Ground state of a quantum graph with one independent loop and five Dirichlet ends

The wires are AB, AI, BC, BD, CE, CF, FG, GH, GI, HJ, AO, BO, FO, HO, IO of length 1. On each, the Hamiltonian is −d²/dx². At an end marked O, ψ = 0. At the vertices A to J, ψ is continuous and its outgoing slopes add up to zero. Bound the lowest level λ₁.

Bounds are rounded outwards (lower ones down, upper ones up), and the tabulated energies are rounded up. Gaps come from the printed bounds.

The total length is 15, and cutting BD, CE or HJ would isolate a part from O, so rearrangement onto an interval with one free end gives λ₁ ≥ π²/900 ≥ 0.0109.

The torsion function w solves −w″ = 1. Its vertex values, named after the vertices, obey Σ(own − neighbour's)/ℓ = Σℓ/2, summed over a vertex's wires, of lengths ℓ:

6A − 2B − 2I = 3
−A + 4B − C − D = 2
−2B + 6C − 2E − 2F = 3
−2B + 2D = 1
−2C + 2E = 1
−2C + 6F − 2G = 3
−2F + 6G − 2H − 2I = 3
−2G + 6H − 2J = 3
−2A − 2G + 6I = 3
−2H + 2J = 1

So (A, B, C, D, E, F, G, H, I, J) = (1184, 1532, 2057, 1803, 2328, 1498, 1624, 1354, 1207, 1625)/542.

wire | ℓ | w, with x from the first end | maximum | ∫w | ∫w²
AB | 1 | 592/271 + 619x/542 − x²/2 | 2.827 at B | 2.589 | 6.7380
AI | 1 | 592/271 + 147x/271 − x²/2 | 2.332 at x = 147/271 | 2.289 | 5.2413
BC | 1 | 766/271 + 398x/271 − x²/2 | 3.795 at C | 3.394 | 11.6003
BD | 1 | 766/271 + x − x²/2 | 3.327 at D | 3.160 | 10.0072
CE | 1 | 2057/542 + x − x²/2 | 4.295 at E | 4.129 | 17.0670
CF | 1 | 2057/542 − 144x/271 − x²/2 | 3.795 at C | 3.363 | 11.3988
FG | 1 | 749/271 + 397x/542 − x²/2 | 3.032 at x = 397/542 | 2.963 | 8.7877
GH | 1 | 812/271 + x/542 − x²/2 | 2.996 at x = 1/542 | 2.831 | 8.0342
GI | 1 | 812/271 − 73x/271 − x²/2 | 2.996 at G | 2.695 | 7.3135
HJ | 1 | 677/271 + x − x²/2 | 2.998 at J | 2.831 | 8.0395
AO | 1 | 592/271 − 913x/542 − x²/2 | 2.185 at A | 1.176 | 1.7811
BO | 1 | 766/271 − 1261x/542 − x²/2 | 2.827 at B | 1.497 | 2.9070
FO | 1 | 749/271 − 1227x/542 − x²/2 | 2.764 at F | 1.465 | 2.7849
HO | 1 | 677/271 − 1083x/542 − x²/2 | 2.498 at H | 1.332 | 2.2968
IO | 1 | 1207/542 − 468x/271 − x²/2 | 2.227 at I | 1.197 | 1.8470

For a positive function, the least value of −w″/w is a lower bound (Barta), so λ₁ ≥ 1/max w ≥ 0.2328. As a trial state, w gives λ₁ ≤ ∫w/∫w² ≈ 36.911/105.84, at most 0.3488.

Grounding one more vertex (ψ = 0 there) gives a lowest level of at most λ₂. The new torsion function peaks at 76/21 for A, 2.732 for B, 2.593 for C, 3.579 for D, 2.790 for E, 2.597 for F, 92/27 for G, 87/22 for H, 3.795 for I and 4.134 for J. With C grounded it has A = 229/150, B = 302/225, D = 829/450, E = 1/2, F = 553/450, G = 164/75, H = 157/75, I = 391/225, J = 389/150 and peaks at J, so Barta gives λ₂ ≥ 0.385.

With more digits, the energy of w is 36.9105/105.844 ≈ 0.348725, and its variance is 15/105.844 − 0.348725² ≈ 0.02011. Temple's bound is 0.348725 − 0.02011/(0.385 − 0.348725), which leaves nothing. Each further step solves −v″ = w and replaces w by v. The table gives its energy and variance, and Temple's bound both with λ₂ ≥ 0.385 and with λ₂ ≥ 0.64, which an exact count of levels proves.

step | upper | variance | lower, with 0.385 | with 0.64 | smaller gap/upper | time so far
1 | 0.34873 | 0.02011 | no bound | 0.2796 | 20% | <1 ms
2 | 0.34051 | 0.000684 | 0.3251 | 0.3382 | 0.68% | 2 ms
3 | 0.33930 | 0.000128 | 0.33649 | 0.33887 | 0.13% | 5 ms
4 | 0.339027 | 3.03×10⁻⁵ | 0.33836 | 0.33892 | 0.032% | 7 ms